Free energy of the Ising ferromagnet on the rutile net

The infinite rutile net has sites A to F in each cell (x,y,z). The bonds are A–B(1,0,0), A–C(0,−1,0), A–D, A–D(0,0,−1), A–E, A–E(0,0,−1), B–F, B–F(0,0,−1), C–F, C–F(0,0,−1), D–F(1,−1,0), E–F and their translates, where a bare letter means cell 0. Each site has a spin + or −, and δᵢⱼ is 1 for equal spins and 0 otherwise. The Boltzmann weight has a factor (3/2)^δᵢⱼ for each bond. Up to a shift of the energy's zero, that is H = −ΣJσᵢσⱼ with βJ = 0.203. Z sums these weights on a box of N sites with free boundaries. Bound p = lim (ln Z)/N, which is −βf per site.

Bounds are rounded outwards (lower ones down, upper ones up), and the gaps between them come from the printed numbers.

The best product state found is uniform. By Gibbs–Bogoliubov, p is at least any state's entropy plus its mean log weight, here ln 2 + ln(3/2), so p ≥ 1.0986.

Order the sites by z, then y, then x, then letter, and write the weight as a product of one factor W per site, which depends on that site and on a few earlier ones, its shield. Summing over the last site turns its W into a number R(shield), and so on backwards, so each site multiplies Z by between min R and max R. Moving a positive factor from some sites in one W to their translates in another leaves p unchanged, and can make R more even. Each site is numbered 0, and its shield 1, 2, … is the first k of its list, but always includes those before the semicolon, with which it interacts.
A: C(0,−1,0), E(0,0,−1), D(0,0,−1); F(1,−1,0), F(1,0,−1), F(0,−1,0), F(0,0,−1), A(−1,0,0), D(0,1,−1), E(0,1,−1)
B: A(−1,0,0), F(0,0,−1); A, D(−1,0,0), E(−1,0,0), D(0,1,−1), E(0,1,−1), C(−1,0,0), D(−1,1,−1), E(−1,1,−1)
C: F(0,0,−1); B, D(0,1,−1), E(0,1,−1), A, F(1,1,−1), D(−1,0,0), E(−1,0,0), C(−1,0,0), D(−1,1,−1)
D: A, F(1,−1,0); F(0,−1,0), C, B, F(1,0,−1), D(−1,0,0), E(−1,0,0), D(0,−1,0), E(0,−1,0)
E: A; D, C, B, F(0,−1,0), D(−1,0,0), E(−1,0,0), C(−1,0,0), D(−1,1,−1), E(−1,1,−1)
F: E, C, B; D(−1,0,0), E(−1,0,0), C(−1,0,0), D(−1,1,−1), E(−1,1,−1), F(−1,0,0), F(0,1,−1)
Shield states are listed up to reversing all spins.

With nothing moved, only the sites that interact with site 0 matter.
A: W = (3/2)^(δ₀₁ + δ₀₂ + δ₀₃), so R(+++) = 27/8 + 1 = 35/8, R(++−) = R(+−+) = R(+−−) = 9/4 + 3/2 = 15/4.
B: W = (3/2)^(δ₀₁ + δ₀₂), so R(++) = 9/4 + 1 = 13/4, R(+−) = 2×3/2 = 3.
C: W = (3/2)^δ₀₁, and R = 3/2 + 1 = 5/2 always.
D: W = (3/2)^(δ₀₁ + δ₀₂), so R(++) = 9/4 + 1 = 13/4, R(+−) = 2×3/2 = 3.
E: W = (3/2)^δ₀₁, and R = 3/2 + 1 = 5/2 always.
F: W = (3/2)^(δ₀₁ + δ₀₂ + δ₀₃), so R(+++) = 27/8 + 1 = 35/8, R(++−) = R(+−+) = R(+−−) = 9/4 + 3/2 = 15/4.
Hence 15/4 × 3 × 5/2 × 3 × 5/2 × 15/4 ≤ e^(6p) ≤ 35/8 × 13/4 × 5/2 × 13/4 × 5/2 × 35/8, and 1.112 ≤ p ≤ 1.191.

At k = 3, move factors from 1,3 of A to 0,3 of C; 2,3 of A to 0,2 of E; 1,2 of C to 2,0 of B; 2,3 of F to 0,2 of C and 1,2 of F to 0,3 of E.
A: W = (3/2)^(δ₀₁ + δ₀₂ + δ₀₃) · (11/12)^(δ₁₃ + δ₂₃), so R(+++) = 2.836 + 0.840 = 3.676, R(++−) = 2.250 + 1.500 = 3.750, R(+−+) = R(+−−) = 2.063 + 1.375 = 3.438.
B: W = (3/2)^(δ₀₁ + δ₀₂) · (54/53)^δ₀₂, so R(+++) = R(++−) = 243/106 + 1 = 349/106, R(+−+) = R(+−−) = 3/2 + 81/53 = 321/106.
C: W = (3/2)^δ₀₁ · (12/11)^(δ₀₂ + δ₀₃) · (53/54)^δ₁₂, so R(+++) = 1.7521 + 0.9815 ≈ 2.734, R(++−) = 1.606 + 1.071 = 2.677, R(+−+) = 1.636 + 1.091 = 2.727, R(+−−) = 1.500 + 1.190 = 2.690.
D: W = (3/2)^(δ₀₁ + δ₀₂), so R(+++) = R(++−) = 9/4 + 1 = 13/4, R(+−+) = R(+−−) = 2×3/2 = 3.
E: W = (3/2)^δ₀₁ · (12/11)^(δ₀₂ + δ₀₃), so R(+++) = 216/121 + 1 = 337/121, R(++−) = R(+−+) = 18/11 + 12/11 = 30/11, R(+−−) = 3/2 + 144/121 = 651/242.
F: W = (3/2)^(δ₀₁ + δ₀₂ + δ₀₃) · (11/12)^(δ₁₂ + δ₂₃), so R(+++) = 2.836 + 0.840 = 3.676, R(++−) = R(+−−) = 2.063 + 1.375 = 3.438, R(+−+) = 2.250 + 1.500 = 3.750.
Hence, rounding outwards, 3.437 × 321/106 × 2.676 × 3 × 651/242 × 3.437 ≤ e^(6p) ≤ 3.750 × 349/106 × 2.734 × 13/4 × 337/121 × 3.750, and 1.108 ≤ p ≤ 1.174.

At k = 4, move factors from 1,2 of A to 0,4 of C; 1,3 of A to 0,3 of C; 2,3 of A to 0,2 of E; 1,2 of D to 0,4 of A; 1,4 of E to 3,0 of B; 1,2 of E to 1,0 of D; 2,3 of F to 0,2 of C; 1,2 of F to 0,3 of E and 1,3 of F to 0,4 of E.
A: W = (3/2)^(δ₀₁ + δ₀₂ + δ₀₃) · (14/15)^(δ₁₂ + δ₁₃ + δ₂₃) · (13/12)^δ₀₄, so R(++++) = 2.973 + 0.813 = 3.786, R(+++−) = 2.744 + 0.881 = 3.625, R(++−+) = R(+−++) = R(+−−−) = 2.275 + 1.400 = 3.675, R(++−−) = R(+−+−) = R(+−−+) = 2.100 + 1.517 = 3.617.
B: W = (3/2)^(δ₀₁ + δ₀₂) · (60/59)^δ₀₃, so R(++++) = R(+++−) = 135/59 + 1 = 194/59, R(++−+) = R(++−−) = 9/4 + 60/59 = 771/236, and otherwise R = 357/118.
C: W = (3/2)^δ₀₁ · (15/14)^(δ₀₃ + δ₀₄) · (13/12)^δ₀₂, so R(++++) = 1.865 + 1 = 2.865, R(+++−) = R(++−+) = 1.7411 + 1.0714 ≈ 2.813, R(++−−) = 1.625 + 1.148 = 2.773, R(+−++) = 1.722 + 1.083 = 2.805, R(+−+−) = R(+−−+) = 1.607 + 1.161 = 2.768, R(+−−−) = 1.500 + 1.244 = 2.744.
D: W = (3/2)^(δ₀₁ + δ₀₂) · (12/13)^δ₁₂ · (65/64)^δ₀₁, so R(+−++) = R(+−+−) = R(+−−+) = R(+−−−) = 195/128 + 3/2 = 387/128, and otherwise R = 2523/832.
E: W = (3/2)^δ₀₁ · (15/14)^δ₀₂ · (59/60)^δ₁₄ · (64/65)^δ₁₂ · (13/12)^(δ₀₃ + δ₀₄), so R(++++) = 1.826 + 0.968 = 2.794, R(+++−) = 2.781, R(++−+) = 1.686 + 1.049 = 2.735, R(++−−) = 2.738, R(+−++) = 2.785, R(+−+−) = 2.786, R(+−−+) = 2.739, R(+−−−) = 2.757.
F: W = (3/2)^(δ₀₁ + δ₀₂ + δ₀₃) · (12/13)^(δ₁₂ + δ₁₃ + δ₂₃), so R(++++) = R(+++−) = 2.6545 + 0.7865 = 3.441, and otherwise R = 3.462.
Hence, rounding outwards, 3.616 × 357/118 × 2.743 × 387/128 × 2.734 × 3.441 ≤ e^(6p) ≤ 3.786 × 194/59 × 2.866 × 2523/832 × 2.795 × 3.462, and 1.124 ≤ p ≤ 1.159.

Next, arbitrary moved factors are optimized for each side separately, the lower one by a local search. The upper bound is then the Markov entropy decomposition, which replaces the entropy per site by that of a site given its shield. Gaps are relative to Δ = p − 1.0986, the gain over uniformly random states, which is 0.0416 at the midpoint of the best bounds.
k | shield states | p ≥ | p ≤ | gap/Δ | time
1 | 14 | 1.112 | 1.191 | 190% | 0.08 s
2 | 16 | 1.112 | 1.168 | 135% | 0.08 s
3 | 24 | 1.113 | 1.168 | 132% | 0.1 s
4 | 48 | 1.127 | 1.153 | 63% | 0.1 s
6 | 192 | 1.1367 | 1.1441 | 18% | 0.2 s
8 | 768 | 1.1383 | 1.1422 | 9.4% | 0.5 s
10 | 3,072 | 1.1389 | 1.1415 | 6.3% | 2 s

The Bethe approximation, 1.1394, is not excluded by the bounds. At k = 6, the upper bound is 1.191 with nothing moved, no better with one-site factors and 1.1441 with pairs, as with all factors.

The local distribution that attains the k = 10 upper bound has, uncertified, ⟨δᵢⱼ⟩ = 0.611, against 0.500 in the product state. With the weight (3/2)^(δᵢⱼ) changed to w^(δᵢⱼ), w = 15/11 gives p ≤ 1.0279 and w = 33/20 gives p ≤ 1.2612. As p is convex in ln w, with slope 2⟨δᵢⱼ⟩, chords to p ≥ 1.1389 prove 0.582 ≤ ⟨δᵢⱼ⟩ ≤ 0.642, averaged over bonds. For the entropy s = p − 2⟨δᵢⱼ⟩ ln(3/2) that means 0.618 ≤ s ≤ 0.670, out of ln 2 = 0.693.